A moment hierarchy for spins 1/2 on a fullerene cage of 12 pentagons and 5 hexagons

All 30 sites have spin s = 1/2. H = Σ J Sᵢ·Sⱼ over 45 bonds:
J = 1 on the path 1–2–…–30, 1–5, 1–14, 2–12, 3–10, 4–8, 6–15, 7–18, 9–20, 11–22, 13–24, 16–25, 17–30, 19–29, 21–28, 23–27, 26–30
It has 1.1×10⁹ states and 20 site symmetries. Enclose its ground-state energy E₀.

Bounds are rounded outwards (lower ones down, upper ones up). Gaps and percentages come from the printed bounds.

Luttinger–Tisza. As a matrix, J + diag(μ) ⪰ 0 for μ = 2.07 on {1…5,26…30}, 2.45 on {6,8,10,12,14,17,19,21,23,25} and 2.82 on {7,9,11,13,15,16,18,20,22,24}. Then H + ½Σ μSᵢ² is a sum of squares, and E₀ ≥ −½Σ μ s(s+1) = −½(10×2.07×0.75 + 10×2.45×0.75 + 10×2.82×0.75) ≥ −27.525. With s² instead, unentangled states have ⟨H⟩ ≥ −9.175.

Or split H into solvable pieces and their symmetry images, and add up the minima. S(A) sums the spins on the sites A:
  0.5 S₁·S(2,5,14) ≥ −0.5×(1/2)×(3/2 + 1) = −0.625 [10 images]
  0.5 S₆·S(5,7,15) ≥ −0.5×(1/2)×(3/2 + 1) = −0.625 [10 images]
  0.5 S₇·S(6,8,18) ≥ −0.5×(1/2)×(3/2 + 1) = −0.625 [10 images]
Pairs in several pieces get their full J: 2×0.5 = 1 on 1–2, 1–14, 6–7, 7–18 (and pairs equivalent by symmetry). So E₀ ≥ −10×0.625 − 10×0.625 − 10×0.625 = −18.75. Luttinger–Tisza's optimum would make 0.5 S₇·S(6,8,18) ≈ −1.06, below its minimum.

Singlets on 1–14, 2–12, 3–10, 4–8, 5–6, 7–18, 9–20, 11–22, 13–24, 15–16, 17–30, 19–29, 21–28, 23–27, 25–26 give E₀ ≤ −15×0.75 = −11.25.

Matrix-product states of spin 0 keeping 10, 30, 100 and 300 multiplets (18 s) certify E₀ ≤ −14.541, −14.804, −14.872 and −14.886. From below, minimize ⟨H⟩ over moments that obey ⟨O†O⟩ ≥ 0 for O in a growing span of operators, and two commutator conditions that any ground state meets. Quadratics are Sᵢ·Sⱼ, Sᵢ×Sⱼ and the symmetric traceless tensors SᵢᵃSⱼᵇ. Gaps are relative to the best trial energy, −14.886:
  the identity and the 30 spins, which is Luttinger–Tisza with the best μ (33 moments, <0.1 s): E₀ ≥ −27.486, gap 85%
  + quadratics on the 45 bonds (204 moments, 0.2 s): E₀ ≥ −16.910, gap 14%
  + quadratics on 135 pairs within distance 2 (1235 moments, 3 s): E₀ ≥ −16.283, gap 9.4%
  + ⟨[H, Sᵢ·Sⱼ×Sₖ]⟩ = 0 on connected sites (1235 moments, 3 s): E₀ ≥ −16.280, gap 9.4%
  + ⟨[O†, [H, O]]⟩ ≥ 0 on bonds (1235 moments, 3 s): E₀ ≥ −16.040, gap 7.8%
  + Sᵢ(Sⱼ·Sₖ) and Sᵢ·Sⱼ×Sₖ on connected sites (3918 moments, 30 s): E₀ ≥ −15.422, gap 3.6%
So −0.5141 ≤ E₀/30 ≤ −0.4962. Entanglement gains at least −9.175 + 14.886 = 5.711, and the enclosure's width, 0.536, is 9.4% of that.

The quadratics gain 11.203 in reaching −16.283. That bound falls to −16.482 (2% of the gain lost) without Sᵢ·Sⱼ, falls to −16.945 (6% of the gain lost) without Sᵢ×Sⱼ and falls to −16.291 (under 1% of the gain lost) without the tensors.

Uncertified mean ⟨Sᵢ·Sⱼ⟩ in the last relaxation (trial state in brackets), for 145 of the 435 pairs:
  distance 1: −0.347 (−0.346) on 10 pairs like 1–2, −0.278 (−0.241) on 10 pairs like 1–14, −0.366 (−0.362) on 20 pairs like 6–7, −0.367 (−0.354) on 5 pairs like 7–18
  distance 2: 0.070 (0.066) on 10 pairs like 1–3, 0.035 (0.035) on 20 pairs like 1–6, 0.064 (0.053) on 20 pairs like 1–13
  distance 3: −0.002 (−0.012) on 20 pairs like 1–7
  distance 4: 0.024 (0.030) on 10 pairs like 1–9
  distance 5: 0.017 (0.014) on 20 pairs like 1–19
The pieces' gap of 26% arises as the trial state's unrounded correlations give 0.5 S₁·S(2,5,14) ≈ −0.47 against −0.625, 0.5 S₆·S(5,7,15) ≈ −0.48 against −0.625 and 0.5 S₇·S(6,8,18) ≈ −0.54 against −0.625.

With ⟨H⟩ at most the trial energy, quadratics and commutators certify that in any ground state ⟨Sᵢ·Sⱼ⟩, averaged over the 10 pairs like 1–14, is in [−0.586, −0.085], out of [−0.75, 0.25]. Likewise S(S+1) ≤ 18.5, so the total spin is at most 3.